Classical Heisenberg spins on the square lattice, with J₁ and J₃

The infinite square lattice consists of the integer points (x, y), with metric R² = x² + y². Each site has a classical unit vector S in three dimensions, and H = Σ J Sᵢ·Sⱼ, counting each pair once, with couplings labelled by symmetry class.

class | R² | example | pairs per site
1 | 1 | (0,0) to (1,0) | 2
3 | 4 | (0,0) to (2,0) | 2

Bound the ground-state energy per site, E₀, for (J₁, J₃) = (−6, 1), (2, 1), (5, 1) and (3, 1).

Upper bounds given as decimals are rounded up. Gaps come from the printed bounds.

The Luttinger–Tisza method relaxes |S| = 1 on every site to ⟨|S|²⟩ = 1 on average. The energy is then a quadratic form in Fourier modes, so E₀ ≥ min λ(k), where λ is Λ = ½ Σ J e^(ik·r), summed over the separations r. Here k·r = ux + vy.
Λ = J₁(cos u + cos v) + J₃(cos 2u + cos 2v)

Symmetric points of the zone give:
k₁ = (0°, 0°): 2J₁ + 2J₃
k₂ = (180°, 0°): 2J₃
k₃ = (180°, 180°): 2J₃ − 2J₁

For (−6, 1), in terms of each class's mean C = ⟨Sᵢ·Sⱼ⟩, the energy per site is E = −12C₁ + 2C₃ ≥ −14. A squared sum of the spins a, b, c, … of a cluster is never negative, and averaging it over the cluster's symmetry images constrains these means. Brackets give the classes of its pairs.
On the straight row a (0,0), b (1,0), c (2,0) [ab, bc in class 1; ac in 3], ⟨|a − 2b + c|²⟩ = 6 − 8C₁ + 2C₃, so L₁ = 3 − 4C₁ + C₃ ≥ 0. So E + 10 = 2L₁ + 4(1 − C₁) ≥ 0.
In floating point, λ = −10, 2, 14 at the symmetric points. The least found is −10, at k₁.
Collinear spins at azimuth k·r on the site at r, with k = (0°, 0°), all at polar angle 90° (as whenever none is given), have C = (1, 1) and E = −10. So E₀ = −10. Relative to the size of the upper bound, the gaps were 40% (bonds) and 0 (squares).

For (2, 1), E = 4C₁ + 2C₃ ≥ −6.
On the sites of L₁, L₂ = ⟨|a + b + c|²⟩ = 3 + 4C₁ + 2C₃ ≥ 0. So E + 3 = L₂ ≥ 0.
Here λ = 6, 2, −2 at the symmetric points. A numerical search suggests the line k = (q, q). Along it, with t = cos q, λ = 4t² + 4t − 2, which is least at t = −1/2, where it is −3. The least found is −3, at k = (120°, 120°).
Coplanar spins with k = (120°, 120°) have C = (−1/2, −1/2) and E = −3. So E₀ = −3. The gaps were 100% (bonds) and 0 (squares). The lower bound used only ⟨|S|²⟩ = 1, so it holds for every mode. The uniform mode has eigenvalue 6, so at magnetization M, E ≥ −3 + 9M², and a field h ≥ 18, which adds −hM, saturates the spins.

For (5, 1), E = 10C₁ + 2C₃ ≥ −12.
On the sites of L₁, ⟨|a + 2b + c|²⟩ = 6 + 8C₁ + 2C₃, so L₃ = 3 + 4C₁ + C₃ ≥ 0. So E + 8 = 2L₃ + 2(1 + C₁) ≥ 0.
Here λ = 12, 2, −8 at the symmetric points. The least found is −8, at k₃.
Collinear spins with k = (180°, 180°) have C = (−1, 1) and E = −8. So E₀ = −8. The gaps were 50% (bonds) and 0 (squares).

For (3, 1), E = 6C₁ + 2C₃ ≥ −8.
On the sites of L₁, L₄ = ⟨|2a + 3b + 2c|²⟩ = 17 + 24C₁ + 8C₃ ≥ 0. So E + 17/4 = (1/4)L₄ ≥ 0.
Here λ = 8, 2, −4 at the symmetric points. A numerical search suggests the line k = (q, q). Along it, with t = cos q, λ = 4t² + 6t − 2, which is least at t = −3/4, where it is −17/4. The least found is −17/4, at k = (138.6°, 138.6°).
Coplanar spins with k = (138.6°, 138.6°) have C = (−0.75011107, 0.12533323) and E ≤ −4.2499. So −17/4 ≤ E₀ ≤ −4.2499. The gaps were 88% (bonds) and 0.0024% (squares, at the level of rounding).